The hyperfine ground state of a copper complex with 25 nuclei

A spin 1/2, S₁, has H = Σ A S₁·I (model values, MHz) with 1 × ⁶³Cu (I = 3/2, A = 50), 8 × ¹H (I = 1/2, A = 30), 8 × ³⁵Cl (I = 3/2, A = 24), 4 × ¹⁴N (I = 1, A = 15) and 4 × ¹⁴N (I = 1, A = 12). Bound the lowest energy E₀.

Bounds are rounded outwards (lower ones down, upper ones up), term by term in the sums for δ. Errors come from the printed bounds.

E₀ is at least the sum of the minima of H's parts, and for spins a ≤ b a dot product lies between −a(b+1) and ab. Nucleus by nucleus, E₀ ≥ −50×(1/2)×(3/2 + 1) − 8×30×(1/2)×(1/2 + 1) − 8×24×(1/2)×(3/2 + 1) − 4×15×(1/2)×(1 + 1) − 4×12×(1/2)×(1 + 1) = −590.5.

Call the groups' total spins S₂ to S₆. A star of bonds has no sign problem, so by Perron–Frobenius the ground state has each at its largest size, K = 3/2 for S₂, 8×1/2 = 4 for S₃, 8×3/2 = 12 for S₄, 4×1 = 4 for S₅ and 4×1 = 4 for S₆. Lieb–Mattis gives its total spin, S = |3/2 + 4 + 12 + 4 + 4 − 1/2| = 25. The collinear state gives E₀ ≤ −(1/2)×(50×3/2 + 30×4 + 24×12 + 15×4 + 12×4) = −295.5, and group by group E₀ ≥ −50×(1/2)×(3/2 + 1) − 30×(1/2)×(4 + 1) − 24×(1/2)×(12 + 1) − 15×(1/2)×(4 + 1) − 12×(1/2)×(4 + 1) = −361.

Slice the couplings into nested layers, each with one coupling to a sum of spins S(…):
  20 S₁·S₂ ≥ −20×(1/2)×(3/2 + 1) = −25
  6 S₁·S(2,3) ≥ −6×(1/2)×(11/2 + 1) = −19.5
  9 S₁·S(2,3,4) ≥ −9×(1/2)×(35/2 + 1) = −83.25
  3 S₁·S(2,3,4,5) ≥ −3×(1/2)×(43/2 + 1) = −33.75
  12 S₁·S(2…6) ≥ −12×(1/2)×(51/2 + 1) = −159
So E₀ ≥ −320.5.

For spin 1/2 and A > 0 the ground state has every group up and the central spin down, mixed with single flip-flops. Its energy is −ΣAK/2 − δ, where the secular equation reads δ = Σ A²K/(2ΣAK + 2δ − A). Here 2ΣAK = 1182 and A²K = 50²×3/2 = 3750, 30²×4 = 3600, 24²×12 = 6912, 15²×4 = 900, 12²×4 = 576. The right side falls with δ, so upper and lower bounds alternate, starting from half the largest A:
  δ ≤ 25 gives δ ≥ 3750/1182 + 3600/1202 + 6912/1208 + 900/1217 + 576/1220 ≥ 3.17 + 2.99 + 5.72 + 0.73 + 0.47 = 13.08
  δ ≥ 13.08 gives δ ≤ 3750/1158.16 + 3600/1178.16 + 6912/1184.16 + 900/1193.16 + 576/1196.16 ≤ 3.24 + 3.06 + 5.84 + 0.76 + 0.49 = 13.39
  δ ≤ 13.39 gives δ ≥ 3750/1158.78 + 3600/1178.78 + 6912/1184.78 + 900/1193.78 + 576/1196.78 ≥ 3.236 + 3.054 + 5.833 + 0.753 + 0.481 = 13.357
  δ ≥ 13.357 gives δ ≤ 3750/1158.714 + 3600/1178.714 + 6912/1184.714 + 900/1193.714 + 576/1196.714 ≤ 3.237 + 3.055 + 5.835 + 0.754 + 0.482 = 13.363
So E₀ ≥ −(1182/4 + 13.363) = −308.863, and E₀ ≤ −308.857.

From above, couple spins of sizes a and b to c (a ⊗ b → c), step by step. In a coupled state Sᵢ acts as gᵢS(X) (projection theorem), with g = 1 at first. Joining X to Y adds the energy G times the product S(X)·S(Y), where G = Σ A gᵢgⱼ over the bonds between them:
  Align S(2…6) to 51/2: g = 1/17 for spin 3/2, 8/51 for spin 4 and 8/17 for spin 12.
  S₁ with S(2…6), 1/2 ⊗ 51/2 → 25: product (650 − 0.75 − 675.75)/2 = −13.25, G = 50×(1/17) + 30×(8/51) + 24×(8/17) + 15×(8/51) + 12×(8/51) = 394/17, energy −10441/34.
So E₀ ≤ −10441/34, with S = 25.

Diagonalizing 6 states certifies −308.8601 ≤ E₀ ≤ −308.8600 MHz. Measured from the upper end, and relative to the 13.36 that it gains below the collinear state, the errors are 2108% for nuclei, 390% for groups, 87% for layers, 0.022% for δ's lower bound on E₀ and 13% for the coupled state. At total Sᶻ = 25, ⟨Sᶻ⟩ ≈ −0.478 for S₁, 1.495 for S₂, 3.995 for S₃, 11.990 for S₄, 3.999 for S₅ and 3.999 for S₆.